One qubit and three modes with transverse and tilted coupling

With Pauli matrices X, Y, Z and untruncated oscillators a, b and c, in units of a's quantum,
H = 0.25Z + a†a + b†b + 1.5c†c + 0.5X(a + a†) + (0.6X + 0.3Z)(b + b†) + 0.6X(c + c†).
Bound the ground energy E from below, by sums of squares and by constraints on the ground state's moments.

Bounds are rounded outwards (lower ones down, upper ones up). Gaps and percentages come from the printed numbers, unless stated otherwise.

H is real. A Ritz state with up to 10 quanta gives E ≤ −1.00231263, which is S ≈ 0.752 below the uncoupled level at −0.250. Dropping the squares A†A with A = 0.5X + a, A†A with A = 0.6X + 0.3Z + b and 1.5A†A with A = 0.4X + c leaves −0.94 + 0.25Z, so E ≥ −1.1900, a gap of 0.25 S.

Any other squares A†A may be dropped too, if what remains acts on the qubit alone. Letting A combine a, a†, b, b†, c, c† and qubit operators of the same symmetry gives −1.0754, closing 61% of that gap. Further terms in A, the best pair first, with the runners-up in brackets:
iYb and iYb†: −1.0477, 76% closed (in their place, the pair with Zb would reach about −1.0528 and that with Xb −1.0543).
Zb and Zb†: −1.0253, 88% closed (in their place, the pair with Za would reach about −1.0339 and that with Zc −1.0364).
Za and Za†: −1.0206, 90% closed (in their place, the pair with Zc would reach about −1.0216 and that with Xb −1.0241).
Zc and Zc†: −1.0159, 93% closed (in their place, the pair with iYa would reach about −1.0176 and that with Xb −1.0180).
Xb and Xb†: −1.0144, 94% closed (in their place, the pair with iYa would reach about −1.0145 and that with iYc −1.0154).

Pruned and rounded, such a certificate is H = R + Σ Qᵢⱼvᵢ†vⱼ, with Q positive semidefinite and given by its lower triangle:
v = (X, iY, Z, a, a†, c, c†, iYb, iYb†, Zb, Zb†),
Q = [0.573; −0.125, 0.124; −0.115, −0.008, 0.283; 0.455, −0.04, 0.027, 0.982; 0.045, −0.04, −0.027, 0, 0.018; 0.555, −0.035, 0.03, −0.015, −0.003, 1.484; 0.045, −0.035, −0.03, 0.003, 0.015, 0, 0.016; −0.249, −0.024, 0.512, −0.006, −0.045, −0.005, −0.051, 0.94; −0.051, 0.024, −0.014, −0.045, −0.006, −0.051, −0.005, −0.023, 0.01; −0.027, 0.051, 0, 0.018, −0.018, 0.016, −0.016, −0.008, 0.008, 0.025; −0.027, 0.051, 0, 0.018, −0.018, 0.016, −0.016, −0.008, 0.008, 0.023, 0.025].
Expanding reproduces H's terms with oscillators, for example:
Xa: 0.455 + 0.045 = 0.5
Xb: 0.051 + 0.051 + 0.512 − 0.014 = 0.6
Zb: 0.249 + 0.051 = 0.3
Xc: 0.555 + 0.045 = 0.6
a†a: 0.982 + 0.018 = 1
b†b: 0.94 + 0.01 + 0.025 + 0.025 = 1
c†c: 1.484 + 0.016 = 1.5
b: −0.024 + 0.024 = 0
iYa: 0.04 − 0.04 = 0
Za: 0.027 − 0.027 = 0
What remains is R = −1.049, so E ≥ −1.049. This short version closes 75% of the first gap.

Allowing every A that is linear in the oscillators is the same as minimizing ⟨H⟩ over moments of degree 2 with all ⟨A†A⟩ ≥ 0, and gives −1.0130. An eigenstate also has ⟨[H, O]⟩ = 0, which that optimum violates. Of the most violated cases, these four gain most, with shares from unrounded bounds:
[H, Xb] = −0.6 + 0.3iY − Xb + 0.5iYb + 0.6i(Yb² + Yb†b) has the mean 0.021. Imposed alone, it closes 2.7% of what is left.
[H, Zb] = −0.3 − 0.6iY − Zb − i(Yab + Ya†b) − 1.2i(Yb² + Yb†b + Ybc + Yc†b) has the mean 0.029. Imposed alone, it closes 1.8% of what is left.
[H, Xa] = −0.5 − Xa + 0.5iYa + 0.6i(Yab + Yb†a) has the mean 0.017. Imposed alone, it closes 1.8% of what is left.
[H, Xc] = −0.6 − 1.5Xc + 0.5iYc + 0.6i(Ybc + Yb†c) has the mean 0.015. Imposed alone, it closes 1.1% of what is left.
A ground state has ⟨O†[H, O]⟩ ≥ 0 as well, since O cannot lower its energy. The cases that limit the fourth moments are
O = a²: ⟨Xa†²a + 2a†²a²⟩ ≤ 0.
O = ab: ⟨0.6Xa†b†a + 0.3Za†b†a + 0.5Xa†b†b + 2a†b†ab⟩ ≤ 0.
O = ac: ⟨0.6Xa†c†a + 0.5Xa†c†c + 2.5a†c†ac⟩ ≤ 0.
O = b²: ⟨1.2Xb†²b + 0.6Zb†²b + 2b†²b²⟩ ≤ 0.
O = bc: ⟨0.6(Xb†c†b + Xb†c†c) + 0.3Zb†c†c + 2.5b†c†bc⟩ ≤ 0.
O = c²: ⟨1.2Xc†²c + 3c†²c²⟩ ≤ 0.

In the table O runs over the products whose commutator fits the degree, and ⟨Oᵢ†[H, Oⱼ]⟩ is a positive matrix.
constraints | moments | lower bound | gap/S | time
degree 2: squares | 59 | −1.0130 | 0.014 | 10 ms
and [H, O] | 59 | −1.0091 | 0.0090 | 10 ms
and O†[H, O] | 59 | −1.0091 | 0.0090 | 20 ms
degree 4: squares alone | 429 | −1.0130 | 0.014 | 0.3 s
and O†[H, O] for O = a², ab, ac, b², bc, c² | 429 | −1.00289 | 7.7e-4 | 0.3 s
and [H, O] | 429 | −1.00254 | 3.0e-4 | 0.4 s
and O†[H, O] | 429 | −1.00231286 | 3.1e-7 | 0.7 s
Squares of degree 4 alone gain nothing, as their quartic terms cannot cancel. The solver's residuals are bounded with the ground state's ‖aᵏψ‖ ≤ 0.5ᵏ, ‖bᵏψ‖ ≤ 0.9ᵏ and ‖cᵏψ‖ ≤ 0.4ᵏ, which follow from taking those powers for O. Maximizing ⟨H⟩ under the last row's constraints gives E ≤ −1.002291 with no trial state.

With ⟨H⟩ held below the Ritz bound, the sixth row encloses these moments of the equal mixture of ground states:
moment | first row's optimum (uncertified) | proved
⟨Z⟩ | −0.481 | [−0.467, −0.464]
⟨Xa⟩ | −0.426 | [−0.4153, −0.4146]
⟨Xb⟩ | −0.568 | [−0.563, −0.559]
⟨Zb⟩ | −0.242 | [−0.252, −0.247]
⟨Xc⟩ | −0.352 | [−0.3446, −0.3442]
⟨a²⟩ | 0.213 | [0.2073, 0.2077]
⟨a†a⟩ | 0.195 | [0.1865, 0.1875]
⟨b†b⟩ | 0.391 | [0.386, 0.392]
⟨c†c⟩ | 0.131 | [0.1260, 0.1265]